O(3) quantum rotors on the zigzag chain

Each site of the infinite zigzag chain (short bonds join i to i + 1, and long bonds i to i + 2) has a unit vector n with 3 components, whose squared angular momentum L² has levels l(l + 1). A site has 2 short bonds and 2 long bonds.
H = ½ Σ L_i² − 5 Σ_short n_i·n_j − (5/4) Σ_long n_i·n_j.
Bound the ground-state energy per site, e.

Bounds are rounded outwards (lower ones down, upper ones up). Gaps come from the printed bounds.

Write the coupling as −(25/4)n·γn, where the matrix γ has 0.4 on short bonds and 0.1 on long bonds. Then −1 ≤ γ ≤ 1, and dropping L² gives e ≥ −25/4. Next give each bond the share |γ_ij| of its ends' kinetic energy. Its ground state is rotation invariant, and there it is |γ_ij| times the pendulum L² − (25/2) cos θ, with cos θ = n_i·n_j, which is tridiagonal on the zonal harmonics C_l, since cos θ C_l = ((l + 1)C_(l+1) + l C_(l−1))/(2l + 1). Its off-diagonal entries are negative, so putting any positive numbers in place of the C_l bounds it by the least ratio of a row's value to its C_l. Successive ratios C_l/C_(l−1) = 0.641, 0.422, 0.289, 0.207, 0.154, 0.134, 1, 1, … give at least −8.018. The shares add up to ½ per site, so e ≥ −4.009.

Completing a square gives L_i² ≥ div F_i − F_i² for any tangent field F_i. For a matrix B = b(γ), let F_i be the part of (Bn)_i tangent to the sphere, and s = n_i·(Bn)_i. Then L_i² ≥ 2(B_ii − s) + s² − (Bn)_i², and s² − 2s ≥ −1. What is left of H is a quadratic form in unit vectors, which its extreme eigenvalue bounds, so
e ≥ tr b − 1/2 − ½ max(b² + (25/2)γ),
with the trace taken per site and the maximum over −1 ≤ γ ≤ 1. Closed walks, with steps u = 0.4 and v = 0.1, give tr γ² = 2u² + 2v² = 0.34, tr γ³ = 6u²v = 0.096, tr γ⁴ = 6u⁴ + 24u²v² + 6v⁴ = 0.1926, tr γ⁵ = 40u⁴v + 60u²v³ = 0.112 and tr γ⁶ = 20u⁶ + 210u⁴v² + 180u²v⁴ + 20v⁶ = 0.13858, while tr γ = 0.
b = 2.79 − 2.24γ has tr b = 2.79 and b² + (25/2)γ = 7.7841 + 0.0008γ + 5.0176γ² ≤ 12.803, so e ≥ −4.112.
b = 3.47 − 2.19γ − 0.97γ² has tr b = 3.1402 and b² + (25/2)γ = 12.0409 − 2.6986γ − 1.9357γ² + 4.2486γ³ + 0.9409γ⁴ ≤ 12.597, so e ≥ −3.659.
b = 3.54 − 1.87γ − 0.9γ² − 0.49γ³ has tr b = 3.18696 and b² + (25/2)γ = 12.5316 − 0.7396γ − 2.8751γ² − 0.1032γ³ + 2.6426γ⁴ + 0.882γ⁵ + 0.2401γ⁶ ≤ 12.581, so e ≥ −3.604.
The spherical model's b = √(12.5 − (25/2)γ) has tr b ≥ 3.2677 by Gauss quadrature, so e ≥ −3.483, which is the spin-wave energy less 1/2.

From above, independent rotors with |ψ|² = exp(κ cos θ) have ⟨cos θ⟩ = m(κ) = coth κ − 1/κ and energy ¼κm − (25/4)m². At κ = 6.6, m = 0.8485 and e ≤ −3.099. If |ψ|² is the distribution of the directions of correlated Gaussian vectors, the bound is only −2.552.

The table collects the lower bounds, by the degree of b. Gaps to −3.099 are relative to the best trial state's |e|, 3.099.
method | e ≥ | gap | seconds
single bonds | −4.009 | 29% | –
degree 1 | −4.112 | 33% | 0.004
degree 2 | −3.659 | 18% | 0.007
degree 3 | −3.604 | 16% | 0.01
degree 5 | −3.529 | 14% | 0.02
degree 8 | −3.499 | 13% | 0.08
square root | −3.483 | 12% | 0.1
So −3.483 ≤ e ≤ −3.099. Second-order perturbation theory gives −(25 + 25/16)/6 ≈ −4.427, below the proved floor. Spin waves give −25/4 + 3.268 ≈ −2.98, above a trial state.

With N components, the coupling scaled as N(N − 1), and the better lower bound's gap relative to the size of the upper bound:
N | factor | e ≥ (bonds) | e ≥ (square root) | e ≤ | state | gap
2 | 1/3 | −1.397 | −1.266 | −1.122 | product | 13%
5 | 10/3 | −12.97 | −10.91 | −9.70 | product | 12%
9 | 12 | −45.76 | −37.73 | −34.30 | Gaussian | 10%
16 | 40 | −151.10 | −123.13 | −116.82 | Gaussian | 5.4%
32 | 496/3 | −620.40 | −502.20 | −489.17 | Gaussian | 2.7%